A Coulomb centre in an anisotropic trap

(a) A particle in three dimensions has H = p₁² + p₂² + (1/4)p₃² − 4/r + 4x² + y²/4 + z², with ħ = 1 and momenta p₁, p₂, p₃ along x, y, z. Enclose its lowest energy E₀.
(b) As in (a), with H = p₁² + p₂² + (4/9)p₃² − 4/r + 4x² + y²/4 + z².

Bounds are rounded outwards (lower ones down, upper ones up). Gaps and percentages come from the rounded numbers as printed.

(a) Split the coefficient of pᵢ² as sᵢ² + tᵢ². Expanding Σ‖(sᵢ∂ᵢ + κxᵢ/r)ψ‖² ≥ 0 gives Σsᵢ²pᵢ² ≥ (κ/r)Σsᵢ(1 − xᵢ²/r²) − κ², and the last sum is at least that of the two smallest sᵢ, so κ can be set to cancel the Coulomb term. The rest of each kinetic term goes to the trap, as t²p² + w²x² ≥ tw.

All of the kinetic energy: s = (1, 1, 1/2) needs κ = 4/(1/2 + 1) = 8/3, so E₀ ≥ −64/9 > −7.12.

One share for all axes: s = (24/25, 24/25, 12/25) leaves t = (7/25, 7/25, 7/50), and needs κ = 4/(12/25 + 24/25) = 25/9, so E₀ ≥ −625/81 + 14/25 + 7/50 + 7/50 = −13924/2025 > −6.88.

A share for each axis: s = (24/25, 24/25, 1/2) leaves t = (7/25, 7/25, 0), and needs κ = 4/(1/2 + 24/25) = 200/73, so E₀ ≥ −40000/5329 + 14/25 + 7/50 > −6.81.

A radial state sees the averages over the axes, (3/4)(−∇² + V) with V = 7r²/3 − 16/(3r); call the bracket's lowest level ε. The state ψ = e^(−ar) has ⟨rⁿ⁺¹⟩/⟨rⁿ⟩ = (n + 3)/(2a), and kinetic energy a². So ⟨−∇² + V⟩ = a² + 7/a² − 16a/3, which has a minimum near a = 2.94, and a = 3 gives ε ≤ 9 + 7/9 − 16 = −56/9 < −6.22. Hence, from the unrounded value, E₀ ≤ (3/4)ε ≤ −14/3 < −4.66.

So −6.81 ≤ E₀ ≤ −4.66, a gap of 31% of the kinetic energy (6.94). Numerically (uncertified) E₀ ≈ −5.412. On the same scale the lower bounds −7.12, −6.88 and −6.81 miss it by 25%, 21% and 20%, and the upper by 11%.

(b) All of the kinetic energy: s = (1, 1, 2/3) needs κ = 4/(2/3 + 1) = 12/5, so E₀ ≥ −144/25 = −5.76.

One share for all axes: s = (24/25, 24/25, 16/25) leaves t = (7/25, 7/25, 14/75), and needs κ = 4/(16/25 + 24/25) = 5/2, so E₀ ≥ −25/4 + 14/25 + 7/50 + 14/75 = −1609/300 > −5.37.

A share for each axis: s = (24/25, 24/25, 2/3) leaves t = (7/25, 7/25, 0), and needs κ = 4/(2/3 + 24/25) = 150/61, so E₀ ≥ −22500/3721 + 14/25 + 7/50 > −5.35.

A radial state sees the averages over the axes, (22/27)(−∇² + V) with V = 189r²/88 − 54/(11r); call the bracket's lowest level ε. The state ψ = e^(−ar) has ⟨rⁿ⁺¹⟩/⟨rⁿ⟩ = (n + 3)/(2a), and kinetic energy a². So ⟨−∇² + V⟩ = a² + 567/(88a²) − 54a/11, which has a minimum near a = 2.76, and a = 8/3 gives ε ≤ 64/9 + 5103/5632 − 144/11 < −5.07. Hence, from the unrounded value, E₀ ≤ (22/27)ε ≤ −257177/62208 < −4.13.

So −5.35 ≤ E₀ ≤ −4.13, a gap of 20% of the kinetic energy (6.23). Numerically (uncertified) E₀ ≈ −4.440. On the same scale the lower bounds −5.76, −5.37 and −5.35 miss it by 21%, 15% and 15%, and the upper by 5.0%.